The total spin of the ground state of a Heisenberg magnet on two tetrahedra that share a corner

Site i has spin sᵢ and spin vector Sᵢ (ħ = 1). How large can the total spin of a ground state be, and how much does a larger spin cost?
  (a) H = S₁·S₂ + S₁·S₃ + S₁·S₄ + S₂·S₃ + S₂·S₄ + S₃·S₄ + S₄·S₅ + S₄·S₆ + S₄·S₇ + S₅·S₆ + S₅·S₇ + S₆·S₇, with spin 1/2 on sites 1, 2, 3, 5, 6 and 7; 1 on site 4
  (b) H = S₁·S₂ + S₁·S₃ + S₁·S₄ + S₂·S₃ + S₂·S₄ + S₃·S₄ + S₄·S₅ + S₄·S₆ + S₄·S₇ + S₅·S₆ + S₅·S₇ + S₆·S₇, with all spins 1
  (c) H = S₁·S₂ + S₁·S₃ + S₁·S₄ + S₂·S₃ + S₂·S₄ + S₃·S₄ + S₄·S₅ + S₄·S₆ + S₄·S₇ + S₅·S₆ + S₅·S₇ + S₆·S₇, with all spins 1/2

(a) First take the state with
  S₄ and S₁ + S₇ (spin 1) coupled to spin 0, with scalar product −2
  the singlets S₂·S₃ = S₅·S₆ = −3/4
In a group of sites at its largest spin p, Sᵢ acts as sᵢ/p times the group's spin, and an inner bond gives sᵢsⱼ. A bond between separate factors of the state gives ⟨Sᵢᶻ⟩⟨Sⱼᶻ⟩. This gives ⟨H⟩ = −1 − 3/4 − 1 − 3/4 = −7/2 = −3.5.

If the spins of two groups of sites add up to p ≥ q, the scalar product of their spin vectors is at least −q(p + 1). Over all pairs of a group with total spin S, Σ Sᵢ·Sⱼ = [S(S+1) − Σ sᵢ(sᵢ+1)]/2. When a block's field μ equals one of its allowed values of S, S(S+1)/2 − μS is least there. A multiplet of spin 2 or more has a member with Σᵢ Sᵢᶻ ≥ 2. On it, write H as the sum of the left sides in
  (1/2)S₄·(S₁ + S₂ + S₃ + S₅ + S₆ + S₇) ≥ −(1/2)·1·4 = −2
  (1/2)[S₁·S₂ + S₁·S₃ + S₂·S₃ − (3/2)(S₁ + S₂ + S₃)ᶻ] ≥ (1/2)[(15/4 − 3·(3/4))/2 − 9/4] = −3/4
  (1/2)[S₁·S₂ + S₁·S₃ + S₁·S₄ + S₂·S₃ + S₂·S₄ + S₃·S₄ − (3/2)(S₁ + S₂ + S₃ + S₄)ᶻ] ≥ (1/2)[(15/4 − 3·(3/4) − 2)/2 − 9/4] = −5/4
  (1/2)[S₄·S₅ + S₄·S₆ + S₄·S₇ + S₅·S₆ + S₅·S₇ + S₆·S₇ − (3/2)(S₄ + S₅ + S₆ + S₇)ᶻ] ≥ (1/2)[(15/4 − 2 − 3·(3/4))/2 − 9/4] = −5/4
  (1/2)[S₅·S₆ + S₅·S₇ + S₆·S₇ − (3/2)(S₅ + S₆ + S₇)ᶻ] ≥ −3/4
  (3/2)Σᵢ Sᵢᶻ ≥ 3
The shared terms add up: 1/2 + 1/2 = 1 for S₁·S₄, S₂·S₄, S₃·S₄, S₄·S₅, S₄·S₆, S₄·S₇, S₁·S₂, S₁·S₃, S₂·S₃, S₅·S₆, S₅·S₇, S₆·S₇; −(1/2)·(3/2) − (1/2)·(3/2) + 3/2 = 0 for S₁ᶻ, S₂ᶻ, S₃ᶻ, S₄ᶻ, S₅ᶻ, S₆ᶻ, S₇ᶻ. So its energy is at least −3.

Every ground state therefore has spin at most 1, and reaching spin 2 costs at least −3 + 7/2 = 1/2 = 0.5. Numerically (uncertified) the two energies are −3.500 and −2.500, so that is 50% of the true cost.

(b) First take the state with
  S₂ + S₇ (spin 2) and S₄ coupled to spin 1 up, with scalar product −3 and ⟨S₂ᶻ⟩ = ⟨S₇ᶻ⟩ = 3/4, ⟨S₄ᶻ⟩ = −1/2
  the singlets S₁·S₃ = S₅·S₆ = −2
The moments follow from a rule: if spins p and q are coupled to total spin S with Sᶻ = S, the first has the mean z component [S(S+1) + p(p+1) − q(q+1)]/(2S + 2). This gives ⟨H⟩ = −2 − 3/2 − 3/2 − 2 = −7.

A multiplet of spin 3 or more has a member with Σᵢ Sᵢᶻ ≥ 3. On it, write H as the sum of the left sides in
  S₄ᶻ ≥ −1
  S₁·S₂ + S₁·S₃ + S₁·S₄ + S₂·S₃ + S₂·S₄ + S₃·S₄ − (S₁ + S₂ + S₃ + S₄)ᶻ ≥ (2 − 4·2)/2 − 1 = −4
  S₄·S₅ + S₄·S₆ + S₄·S₇ + S₅·S₆ + S₅·S₇ + S₆·S₇ − (S₄ + S₅ + S₆ + S₇)ᶻ ≥ −4
  Σᵢ Sᵢᶻ ≥ 3
Here 1 − 1 − 1 + 1 = 0 for S₄ᶻ; −1 + 1 = 0 for S₁ᶻ, S₂ᶻ, S₃ᶻ, S₅ᶻ, S₆ᶻ, S₇ᶻ. So its energy is at least −6.

Every ground state therefore has spin at most 2, and reaching spin 3 costs at least −6 + 7 = 1. Numerically the two energies are −7.000 and −5.000, so that is 50% of the true cost.

(c) First take the state with
  S₃ + S₅ (spin 1) and S₄ coupled to spin 1/2 up, with scalar product −1 and ⟨S₃ᶻ⟩ = ⟨S₅ᶻ⟩ = 1/3, ⟨S₄ᶻ⟩ = −1/6
  the singlets S₁·S₂ = S₆·S₇ = −3/4
This gives ⟨H⟩ = −3/4 − 1/2 − 1/2 − 3/4 = −5/2 = −2.5.

A multiplet of spin 3/2 or more has a member with Σᵢ Sᵢᶻ ≥ 3/2. On it, write H as the sum of the left sides in
  S₄ᶻ ≥ −1/2
  S₁·S₂ + S₁·S₃ + S₁·S₄ + S₂·S₃ + S₂·S₄ + S₃·S₄ − (S₁ + S₂ + S₃ + S₄)ᶻ ≥ (2 − 4·(3/4))/2 − 1 = −3/2
  S₄·S₅ + S₄·S₆ + S₄·S₇ + S₅·S₆ + S₅·S₇ + S₆·S₇ − (S₄ + S₅ + S₆ + S₇)ᶻ ≥ −3/2
  Σᵢ Sᵢᶻ ≥ 3/2
Here 1 − 1 − 1 + 1 = 0 for S₄ᶻ; −1 + 1 = 0 for S₁ᶻ, S₂ᶻ, S₃ᶻ, S₅ᶻ, S₆ᶻ, S₇ᶻ. So its energy is at least −2.

Every ground state therefore has spin 1/2, and reaching spin 3/2 costs at least −2 + 5/2 = 1/2 = 0.5. Numerically the two energies are −2.500 and −1.500, so that is 50% of the true cost.